Gap of a frustration-free condensate with 2 modes

N bosons with annihilators a, b have the Hamiltonian H/N, where H = B₁†B₁ + 2B₂†B₂ + 3B₃†B₃ and
B₁ = a² − ab
B₂ = a² − b²
B₃ = ab − b²
Bound the least nonzero level Δ as N → ∞.

All bounds are rounded outwards (lower ones down, upper ones up). The percentage width comes from the printed bounds.

H is a sum of positive terms hᵢⱼ, one for each pair of particles. On monomials in the creation operators it acts by differentiation, and is an integer matrix. Two particles: H = [[6,−1,−4], [−2,4,−6], [−4,−3,10]] on a²,ab,b². So a pair term has norm at most 13.465.

Upper bounds. A condensate φ on which every B vanishes has zero energy. Move one boson to an eigenvector of the weighted sum of ∇B∇Bᵀ/|φ|². That state is an eigenstate of H/N up to an error of order 1/√N, so each nonzero eigenvalue x is at least Δ. For example, by amplitudes a:b,
1:1 has [[6,−6], [−6,6]], x(x − 12) = 0, so Δ ≤ 12.

Lower bounds. H² sums products of pair terms that coincide (≥ 0), share one particle (T) or are disjoint (R ≥ 0). If T + tR ≥ κH for n particles and some fixed t, averaging over the n-subsets of N particles gives T + tR(n − 3)/(N − 3) ≥ κH(N − 2)/(n − 2). For large N the left side is at most H², so Δ ≥ κ/(n − 2). For n = 3, κ is the least generalized eigenvalue away from the zero mode. On the class of connected states on which H acts:
a³,a²b,ab²,b³: H = [[18,−2,−4,0], [−6,14,−8,−12], [−12,−8,18,−18], [0,−4,−6,30]], T = [[222,−36,−70,96], [−108,194,−88,−210], [−210,−88,338,−540], [96,−70,−180,654]], 4κ³ − 193κ² + 2908κ − 13904 = 0, κ = 10.60
So Δ ≥ 10.6.
For n = 4, t = 1, κ is the least generalized eigenvalue away from the zero mode. On the class of connected states on which H acts:
a⁴,a³b,a²b²,ab³,b⁴: H = [[36,−3,−4,0,0], [−12,30,−10,−12,0], [−24,−15,32,−21,−24], [0,−12,−14,42,−36], [0,0,−4,−9,60]], T + R = [[1104,−144,−184,120,96], [−576,960,−336,−480,672], [−1104,−504,1328,−936,−1104], [480,−480,−624,2016,−2880], [96,168,−184,−720,3216]], κ = 22.59
So Δ ≥ 11.2.

Lower bounds on Δ as n grows. Knabe's version uses only the n-particle gap ε and the pair term's norm, and the other columns are κ/(n − 2):
n | largest matrix | gap ε of H ≥ | Knabe (ε − 13.465)/(n − 2) | t = 0 | t = 1 | t = 100 | seconds
3 | 4 | 19.05 | 5.585 | 10.6 | 10.6 | 10.6 | 0.01
4 | 5 | 34.41 | 10.4725 | 10.7 | 11.29 | 11.986 | 0.01
5 | 6 | 46.92 | 11.1 | 10.7 | 11.53 | 11.9932 | 0.01
7 | 8 | 71.11 | 11.529 | 10.7 | 11.72 | 11.9966 | 0.01
10 | 11 | 107.2 | 11.7 | 10.7 | 11.83 | 11.9980 | 0.01
15 | 16 | 167.2 | 11.8 | 10.7 | 11.89 | 11.9988 | 0.02
25 | 26 | 287.2 | 11.9 | 10.7 | 11.941 | 11.9993 | 0.02

So 11.9993 ≤ Δ ≤ 12, a width of 0.0058% of the upper bound. A worst state (uncertified) at n = 25, t = 100 has mean composition 50:50%, against 50:50% for the best condensate above.